Bounds on the magnetization of the Hubbard model on the ladder with unequal legs at n = 3/4

Spin-½ electrons move on an infinite one-dimensional lattice with sites A and B in each cell. Each cell's bonds, with the far end's cell offset in brackets, are of three types:
  α (one leg): A–A(1), with t = 1
  β (the other leg): B–B(1), with t = 0.7
  γ (rungs): A–B, with t = 0.5
Each site has three bonds.

  H = −Σ_bonds t T_ij + Σ_sites U d_i,

with T_ij = Σ_σ (c†_iσ c_jσ + h.c.), n_i = n_i↑ + n_i↓ and d_i = n_i↑ n_i↓. Here U = 6. There are n = 3/4 electrons per site, or 3/2 per cell. Let m be twice the total Sᶻ per site, and e(m) the lowest energy per site at that m. How large can m be in a ground state, with and without a field term −b m?

Bounds are rounded outwards (lower ones down, upper ones up), the lines' intercepts down and trial values Φ up. Percentages come from the printed numbers, and the percentage of saturation is rounded up.

Lower bounds come from Anderson's argument. In a symmetry-averaged state equivalent terms have equal means, so one cell of H − μ Σ n_i − 2bSᶻ has the same mean as any cluster operator h with the same total coefficient for each type of term. That mean is at least the lowest level of h over all particle numbers. The coefficients are optimized on the sites A0 B0 A1 B1, and then on A0 B0 A1 B1 A2 B2 A3, there with T_ij and S_i·S_j allowed on further pairs (S_i the spin at i), in 6 s a point. Sites are named by position, so B1 is site B of cell 1. Upper bounds are from matrix-product states of bond dimension up to 56. The gap between the two is given relative to the energy 0.619 that the lowest trial state gains over uncorrelated sites, filled at random so as to minimize just the on-site terms. These have energy 0.

At m = 1/12, with sites numbered from 1 as listed, the coefficients on four sites, at μ = 0.09 and b = 0, round to
  h = −T_13 − 0.7 T_24 − 0.5(T_12 + T_34)/2 + 6(d_1 + d_3)/2 + 6(d_2 + d_4)/2 − 0.09(n_1 + n_3)/2 − 0.09(n_2 + n_4)/2.
With 0, 1, 2, … electrons the lowest levels are about 0.00, −1.19, −1.998, −1.997, −1.75, 0.91, 3.82, 7.54, 11.64. The proved minimum gives e ≥ [−1.9982 + 0.09 × 1.5]/2 ≥ −0.932.

At m = 7/12, the coefficients on four sites, at μ = 0.51 and b = 0.72, round to
  h = −T_13 − 0.7 T_24 − 0.5(T_12 + T_34)/2 + 6(d_1 + d_3)/2 + 6(d_2 + d_4)/2 − 0.51(n_1 + n_3)/2 − 0.51(n_2 + n_4)/2 − 1.44(Sᶻ_1 + Sᶻ_3)/2 − 1.44(Sᶻ_2 + Sᶻ_4)/2.
The levels are about 0.00, −1.76, −2.93, −2.987, −2.80, −0.50, 2.05, 5.71, 9.96. The proved minimum gives e ≥ [−2.9874 + 0.51 × 1.5 + 0.72 × 7/6]/2 ≥ −0.692. A separate certificate, not shown, has less rounded coefficients, and its own minimum over all particle numbers gives −0.691.

The table's other lower bounds, including all those on 7 sites, come from separate certificates that are not shown. Unless stated otherwise, what follows uses the better lower bound in each row. Full polarization is m = 3/4. Each certificate holds at every m, as a line of slope b below e(m).
m | lower bound, 4 sites | lower bound, 7 sites | upper bound | gap | the better bound's line
0 | −0.932 | −0.722 | −0.619 | 17% | −0.722
1/12 | −0.932 | −0.719 | −0.613 | 17% | −0.727 + 0.091m
1/4 | −0.932 | −0.689 | −0.595 | 15% | −0.747 + 0.232m
5/12 | −0.812 | −0.645 | −0.566 | 13% | −0.775 + 0.312m
1/2 | −0.752 | −0.612 | −0.541 | 11% | −0.896 + 0.568m
7/12 | −0.691 | −0.562 | −0.506 | 9.0% | −0.933 + 0.635m
3/4 | −0.571 | −0.449 | −0.422 | 4.4% | –
At full polarization any large enough b will do, so no line is listed.

Without a field, no line may lie above a trial energy at the ground state's m. Here the state with m = 0 reaches −0.619, so m ≤ (−0.619 + 0.896)/0.568 ≤ 0.49. That is 66% of saturation at most. By convexity and spin reversal e(0) is the minimum, so full polarization costs at least −0.449 + 0.619 = 0.17 and at most −0.422 + 0.722 = 0.3 per site. To beat the state with m = 1/2, saturation needs b ≥ (−0.449 + 0.541)/0.25 ≥ 0.368.

In a field, m minimizes e − bm. A line a + sm and a trial value Φ of e − bm then require a + (s − b)m ≤ Φ.
  At b = 0.1 the state with m = 1/12 reaches −0.621, so m ≤ (−0.621 + 0.933)/(0.635 − 0.1) ≤ 0.59.
  At b = 0.3 the state with m = 5/12 reaches −0.691, so m ≤ (−0.691 + 0.933)/(0.635 − 0.3) ≤ 0.73.
  At b = 0.4 the state with m = 1/2 reaches −0.741, so m ≥ (−0.741 + 0.722)/(0 − 0.4) ≥ 0.04.
  At b = 0.5 the state with m = 7/12 reaches −0.797, so m ≥ (−0.797 + 0.747)/(0.232 − 0.5) ≥ 0.18.

Convexity also brackets the field that holds a given m between chords (lower limits under 0.01 are left out):
  m = 1/12: b ≤ (−0.506 + 0.719)/0.5 ≤ 0.43
  m = 1/4: b ≤ (−0.422 + 0.689)/0.5 ≤ 0.54
  m = 5/12: b ≤ (−0.422 + 0.645)/(1/3) ≤ 0.67
  m = 1/2: b ≥ (−0.612 + 0.619)/0.5 ≥ 0.01 and b ≤ (−0.422 + 0.612)/0.25 ≤ 0.76
  m = 7/12: b ≥ (−0.562 + 0.613)/0.5 ≥ 0.10 and b ≤ (−0.422 + 0.562)/(1/6) ≤ 0.84